Bounds on the magnetization curve of the spin-1 Heisenberg antiferromagnet on the bond-decorated triakis triangular lattice, J = (1, 1, 1/2)

Spins 1 sit on the infinite triakis triangular lattice with an extra site on every bond. Its 2D cell has twelve sites (A, B1, B2, C1 to C3, D1 to D6), and C1(0,−1) is C1 shifted by (0,−1) cells. Each cell's 18 bonds form three symmetry classes:
class 1, J₁ = 1: A–C1, A–C1(0,−1), A–C2, A–C2(1,0), A–C3, A–C3(−1,1) (making a connected net)
class 2, J₂ = 1: A–D1, A–D2, A–D3, A–D4, A–D5, A–D6(−1,0) (making six-arm stars)
class 3, J₃ = 1/2: B1–D1, B1–D2(0,1), B1–D6, B2–D3, B2–D4(0,−1), B2–D5(−1,0) (making three-arm stars)
H = Σ J Sᵢ·Sⱼ − h Σ Sᶻᵢ counts each bond once, with ħ = 1. Bound the ground-state energy per site e at every h ≥ 0, and the field h* at which all spins become polarized.

Decimal bounds and ranges are rounded outwards (lower ends down, upper ends up). Gaps come from the rounded bounds.

Let c₁, c₂, c₃ be the mean of ⟨S·S⟩ over each class, and m that of ⟨Sᶻ⟩, which by site letter is m = (1/12)m(A) + (1/6)m(B) + (1/4)m(C) + (1/2)m(D). Then e = (1/2)c₁ + (1/2)c₂ + (1/4)c₃ − hm. A piece with total spin T has Tᶻ ≤ T, so any rising line under its levels, plotted against T, is an operator inequality in Tᶻ. Averaged over the piece's symmetry copies, it holds for these means in any state. S₁, S₂, … are a piece's spins as listed, and a sum of spins shares its letter with its quantum number.

The bond A–C1 has levels −2, −1, 1 at T = 0, 1, 2, so c₁ ≥ max[−2, m(A) + m(C) − 2, 2m(A) + 2m(C) − 3].
The bond A–D1 likewise gives c₂ ≥ max[−2, m(A) + m(D) − 2, 2m(A) + 2m(D) − 3].
The bond B1–D1 likewise gives c₃ ≥ max[−2, m(B) + m(D) − 2, 2m(B) + 2m(D) − 3].
(a) On the four-arm star {A, C1, C2, C3, D1}, K = S₂+S₃+S₄+S₅ and T = S₁+K give S₁·K = (1/2)T(T+1) − (1/2)K(K+1) − 1. Its lowest level for each T is −2, −3, −4, −5, −1, 4 at T = 0, 1, 2, 3, 4, 5, and Tᶻ averages to m(A) + 3m(C) + m(D). So
  3c₁ + c₂ ≥ max[−5, 4m(A) + 12m(C) + 4m(D) − 17, 5m(A) + 15m(C) + 5m(D) − 21].
(b) On the six-arm star {A, D1, D2, D3, D4, D5, D6(−1,0)}, K = S₂+…+S₇ and T = S₁+K give S₁·K = (1/2)T(T+1) − (1/2)K(K+1) − 1. Its lowest level for each T is −2, −3, −4, −5, −6, −7, −1, 6 at T = 0, 1, 2, 3, 4, 5, 6, 7, and Tᶻ averages to m(A) + 6m(D). So
  6c₂ ≥ max[−7, 6m(A) + 36m(D) − 37, 7m(A) + 42m(D) − 43].
(c) The six-arm star {A, C1, C2, C3, C1(0,−1), C2(1,0), C3(−1,1)} has the levels of (b), and Tᶻ averages to m(A) + 6m(C). So
  6c₁ ≥ max[−7, 6m(A) + 36m(C) − 37, 7m(A) + 42m(C) − 43].

Minimizing e under these, with c₁ ≤ 1, c₂ ≤ 1, c₃ ≤ 1, |m(A)| ≤ 1, |m(B)| ≤ 1, |m(C)| ≤ 1 and |m(D)| ≤ 1, gives a broken line:
h | optimal c₁, c₂, c₃ | optimal m(A), m(B), m(C), m(D) | e ≥
0 to 3/2 | −7/6, −7/6, −2 | −1, −1, 1, 1 | −5/3 − (1/2)h
3/2 to 3 | −7/6, −7/6, −1 | −1, 0, 1, 1 | −17/12 − (2/3)h
3 to 12 | −7/6, −7/6, 1 | −1, 1, 1, 1 | −11/12 − (5/6)h
12 to 14 | −1/6, −1/6, 1 | 0, 1, 1, 1 | 1/12 − (11/12)h
above 14 | 1, 1, 1 | 1, 1, 1, 1 | 5/4 − h
As e is concave in h, and its slope is at least −1, only the corners need proof, each by a positive combination of the inequalities:
  h = 0: e = (1/4)c₃ + (1/2)c₂ + (1/2)c₁ ≥ −1/2 − 7/12 − 7/12 = −5/3
  h = 3/2: e = (1/8)(−m(C)) + (1/4)(c₃ − m(B) − m(D)) + (5/12)c₂ + (1/12)(c₂ − m(A) − 6m(D)) + (11/24)c₁ + (1/24)(c₁ − m(A) − 6m(C)) ≥ −1/8 − 1/2 − 35/72 − 37/72 − 77/144 − 37/144 = −29/12
  h = 3: e = (1/4)(−m(C)) + (1/4)(c₃ − 2m(B) − 2m(D)) + (1/3)c₂ + (1/6)(c₂ − m(A) − 6m(D)) + (5/12)c₁ + (1/12)(c₁ − m(A) − 6m(C)) ≥ −1/4 − 3/4 − 7/18 − 37/36 − 35/72 − 37/72 = −41/12
  h = 12: e = (3/2)(−m(B)) + (5/2)(−m(D)) + (1/4)(c₃ − 2m(B) − 2m(D)) + (1/2)(c₂ − m(A) − 6m(D)) + (1/2)(c₁ − m(A) − 6m(C)) ≥ −3/2 − 5/2 − 3/4 − 37/12 − 37/12 = −131/12
  h = 14: e = (11/6)(−m(B)) + 3(−m(D)) + (1/4)(c₃ − 2m(B) − 2m(D)) + (1/12)(6c₂ − 7m(A) − 42m(D)) + (1/12)(6c₁ − 7m(A) − 42m(C)) ≥ −11/6 − 3 − 3/4 − 43/12 − 43/12 = −51/4

Trial states give upper bounds. In the cone state the spins have azimuth 0° at A, 0° at B1, 0° at B2, 180° at C1, 180° at C2, 180° at C3, 180° at D1, 180° at D2, 180° at D3, 180° at D4, 180° at D5, 180° at D6 in every cell, and one polar angle θ. So e ≤ −(5/4) sin²θ + (5/4) cos²θ − h cos θ, which is least at cos θ = (1/5)h, up to 1.
State 1 has A and B1 down and the rest up: c₁ = −1, c₂ = −1, c₃ = 0 and m = 2/3, so e ≤ −1 − (2/3)h.
State 2 has A down and the rest up: c₁ = −1, c₂ = −1, c₃ = 1 and m = 5/6, so e ≤ −3/4 − (5/6)h.
State 3 has all spins up: c₁ = 1, c₂ = 1, c₃ = 1 and m = 1, so e ≤ 5/4 − h.

The pieces are added one at a time below. Gaps are relative to 1.250, the size of the trial energy at h = 0. The last column is what the inequalities allow once e is at most the trial energy, before that is rounded.
h | e ≥ from bonds | with (a) | with (b) | with (c) | e ≤ | gap | m over its saturated value
0 | −2.500 | −2.000 | −1.723 | −1.667 | −1.250 (cone) | 33% | ≤ 0.73
2 | −3.584 | −3.084 | −2.806 | −2.750 | −2.416 (state 2) | 27% | 0.37 to 0.85
4 | −5.084 | −4.584 | −4.306 | −4.250 | −4.083 (state 2) | 13% | 0.66 to 0.86
6 | −6.750 | −6.250 | −5.973 | −5.917 | −5.750 (state 2) | 13% | 0.77 to 0.87
8 | −8.417 | −7.917 | −7.639 | −7.584 | −7.416 (state 2) | 13% | 0.80 to 0.88
10 | −10.084 | −9.584 | −9.306 | −9.250 | −9.083 (state 2) | 13% | 0.80 to 0.92
12 | −11.750 | −11.250 | −10.973 | −10.917 | −10.750 (state 3) | 13% | 0.81 to 1.00

Above h = 14 the lower bound equals the polarized state's energy, so h* ≤ 14. The cone is lower than that state up to h = 5. Small tilts εu, with u = 9, 0, 0, −2, −2, −2, −1, −1, −1, −1, −1, −1 on A, B1, B2, C1, C2, C3, D1, D2, D3, D4, D5, D6, do better. As Σ(uᵢ − uⱼ)² is 726, 600 and 6 by class, they change a cell's energy by ε²/2 times hΣSᵢuᵢ² − ΣJSᵢSⱼ(uᵢ − uⱼ)² = 99h − 1329, which is negative for h < 443/33. So 13.424 ≤ h* ≤ 14.000.